Delsarte–Yudin and Cohn–Woo three-point bounds for 22 particles on the sphere S² with the softened repulsion 1/(r² + 0.2)^(3/2)

N = 22 classical particles lie on the unit sphere in ℝ³, and r is the chord between two. The energy E sums 1/(r² + 0.2)^(3/2) over all 231 pairs, and E₀ is its minimum.

Bounds are rounded outwards (lower ones down, upper ones up). The percentages that pairs and triples leave or close come from the printed bounds.

With t = x·y = 1 − r²/2, a pair has f(t) = 1/(2.2 − 2t)^(3/2). The zonal polynomials of S² are P₁ = t, P₂ = (3t² − 1)/2, P₃ = (5t³ − 3t)/2, P₄ = (35t⁴ − 30t² + 3)/8, P₅ = (63t⁵ − 70t³ + 15t)/8, P₆ = (231t⁶ − 315t⁴ + 105t² − 5)/16, … By the addition theorem, each structure factor S_k = 1 + (1/11) Σ_pairs P_k(t) is a sum of squares. For h = Σ c_k P_k,
E = 242 c₀ − 11 h(1) + Σ_pairs (f − h) + 11 Σ_(k≥1) c_k S_k,
so E₀ ≥ 242 c₀ − 11 h(1) if h ≤ f and c₁, c₂, … ≥ 0.

Where should h touch f? The uniform moments are ⟨t^j⟩ = 0, 1/3, 0, 1/5, 0, 1/7, 0, 1/9, … If S₁ to S_m vanished, a particle's 21 partners would have Σ t^j = 22⟨t^j⟩ − 1 = −1, 19/3, −1, 17/5, −1, 15/7, −1, 13/9, … up to j = m. Rule m, the Gauss or Radau quadrature for these sums, puts w partners at each root t of a polynomial. As f's derivatives are nonnegative, its Hermite interpolant there is an h ≤ f. Each has c_k ≥ 0, and proves E₀ ≥ 11 Σ w f. The last column is the rule's own 1 + Σ w P_(m+1)(t), which no real configuration can make negative. All entries are calculated from the unrounded t and w.
m | polynomial | t (w) | f(t) | lower bound | S_(m+1)
1 | 21t + 1 | −1/21 (21) | 0.2876 | 66.4 | −9.4
2 | (t + 1)(15t − 4) | −1 (5.21), 4/15 (15.79) | 0.1162, 0.4648 | 87.3 | −9.8
3 | 27t² + 3t − 8 | −0.603 (10.35), 0.492 (10.65) | 0.1591, 0.7450 | 105.4 | −6.2
4 | (t + 1)(20t² − 5t − 4) | −1 (2.27), −0.339 (10.52), 0.589 (8.21) | 0.1162, 0.2047, 0.9689 | 114.10 | −5.8
5 | 65t³ + 15t² − 33t − 3 | −0.796 (5.54), −0.089 (9.02), 0.654 (6.44) | 0.1354, 0.2728, 1.186 | 119.34 | −3.4
6 | (t + 1)(175t³ − 15t² − 75t + 3) | −1 (1.18), −0.634 (6.29), 0.040 (7.86), 0.679 (5.67) | 0.1162, 0.1549, 0.3239, 1.296 | 121.060 | −1.5
7 | 105t⁴ + 70t³ − 60t² − 30t + 3 | −0.912 (2.52), −0.527 (5.82), 0.087 (7.2), 0.686 (5.46) | 0.1239, 0.1704, 0.3466, 1.326 | 121.390 | 3.2
At m = 8, the rule has a root outside (−1, 1). Rule 7 has S₉ = 6.1, S₁₀ = −2.2, S₁₁ = −0.70, S₁₂ = 1.2, S₁₃ = 0.021. Imposing S_k ≥ 0 up to k = 24 gives 121.500.

For an explicit h of degree 5, round the nodes to −0.8, −0.8, −0.1, −0.1, 0.65, 0.65 (doubled where h is tangent). Calculated unrounded and shown to 4 decimals, f's divided differences are
order 0: 0.135, 0.135, 0.269, 0.269, 1.1712, 1.1712
order 1: 0.1066, 0.1914, 0.3362, 1.203, 3.904
order 2: 0.1211, 0.2069, 1.1558, 3.6014
order 3: 0.1225, 0.6544, 3.2608
order 4: 0.3668, 1.7976
order 5: 0.9867
h = 0.135 + 0.1066(t + 0.8) + 0.1211(t + 0.8)² + 0.1225(t + 0.8)²(t + 0.1) + 0.3668(t + 0.8)²(t + 0.1)² + 0.9867(t + 0.8)²(t + 0.1)²(t − 0.65)
= 0.3039 + 0.3652t + 0.2052t² + 0.5854t³ + 1.5015t⁴ + 0.9867t⁵
= 0.6726 + 1.1393 P₁ + 0.9948 P₂ + 0.6727 P₃ + 0.3432 P₄ + 0.1253 P₅.
Here f − h = (t + 0.8)²(t + 0.1)²(t − 0.65)² f⁽⁶⁾(ξ)/720 ≥ 0, h(1) = 3.9479 and E₀ ≥ 119.3.

Could real particles follow rule 7? Call its shells A, B, C, D. The polynomials ℓ_a = Σ ℓ_ak P_k that are 1 on shell a and 0 on the others are 0.0821 − 0.4107 P₁ + 0.2662 P₂ − 0.6509 P₃, 0.3516 − 0.1571 P₁ + 0.3249 P₂ + 1.3958 P₃, 0.2137 − 0.2557 P₁ − 1.3679 P₂ − 1.0895 P₃, 0.3525 + 0.8236 P₁ + 0.7768 P₂ + 0.3446 P₃. Sums of their products would be uniform averages, so a pair in shell c, at t, would carry 22 Σ ℓ_ak ℓ_bk P_k(t)/n_k − ℓ_a(1)δ_bc − ℓ_b(1)δ_ac triangles with the other sides a and b, where n_k = 1, 3, 5, 7 counts harmonics. The table uses the unrounded t and ℓ, and takes each triangle on one of its sides.
ab on c | Gram determinant | count
AA on A | −3.013 | −0.024
AB on A | −1.818 | 0.083
AC on A | −0.527 | −0.194
AD on A | 0.007 | 1.655
BB on A | −0.894 | −0.335
BC on A | −0.034 | 2.449
BD on A | 0.079 | 3.624
CC on A | 0.139 | 4.752
CD on A | −0.418 | 0.194
DD on A | −1.63 | −0.015
BB on B | −0.126 | 1.356
BC on B | 0.485 | 2.131
BD on B | 0.355 | 1.479
CC on B | 0.699 | 1.649
CD on B | 0.182 | 2.36
DD on B | −0.714 | 0.049
CC on C | 0.979 | 1.542
CD on C | 0.525 | 1.663
DD on C | 0.134 | 1.819
DD on D | 0.234 | 2.011
The count is negative for AA on A, AC on A, BB on A and DD on A. The count is positive, although a negative determinant forbids the triangle, for AB on A, BC on A, CD on A, BB on B and DD on B.

For three distinct particles x, y, z let u = x·y, v = x·z, p = y·z − uv and q = (1 − u²)(1 − v²). The zonal polynomials of the azimuths about x become Q₀ = 1, Q₁ = p, Q₂ = 2p² − q, Q₃ = 4p³ − 3pq, Q₄ = 8p⁴ − 8p²q + q², Q₅ = 16p⁵ − 20p³q + 5pq², … Averaged over triples, M_k[i, j] = 20⟨u^i v^j Q_k⟩ + ⟨u^(i+j) (1 − u²)^k⟩ is positive semidefinite, by the same addition theorem, and the Gram determinant requires q ≥ p². A semidefinite program adds this up to total degree D, and interval arithmetic verifies its bound.
D | moments | nearest shells t (w) with w > 0.06, uncertified | lower bound | seconds
14 | 146 | …, −0.51 (3.9), −0.04 (4.1), 0.18 (3.8), 0.68 (3.4), 0.7 (2) | 121.514 | 3.7
16 | 203 | …, −0.04 (3.6), 0.16 (3.8), 0.41 (0.2), 0.67 (3.6), 0.72 (1.7) | 121.622 | 11

The best of 1000 numerical descents has, numerically, the point group Td, 3 kinds of site (12 + 6 + 4) and the Delaunay coordinations 5 (×12), 6 (×10), with t from −1 to 0.727. Its verified energy gives 121.622 ≤ E₀ ≤ 121.865. Random positions average 201.91, so the correlation energy (the amount that the upper bound saves) is 80.05. Pairs alone leave 0.46% of the correlation energy. Triples close 3.8% of that at D = 14 and 33.4% at D = 16, leaving 0.30%.

At D = 16 the gain over pairs (uncertified) falls to 92% without q ≥ p², 91% without M₀, 15% without M₁, 37% without M₂, 45% without M₃, 86% without M₄ and 83% without M₅. These tests don't cover the other constraints. S₁ to S₁₀ are 0, 0.00055, 0.00010, 0.00043, 0, 0.0074, 0.077, 4.1, 3.1, 0 in the relaxed optimum (where 0 means under 10⁻⁴) and 0, 0, 0.0022, 0.0016, 0, 0.0059, 0.41, 3.8, 2.8, 0.081 in the trial. On the trial, the certificate's slack comes from penalized triangles (80%), M₁ (6%) and smaller terms (14%). No pair's slack can exceed the gap, so interval bounds on it show that a ground state has every r ≥ 0.35.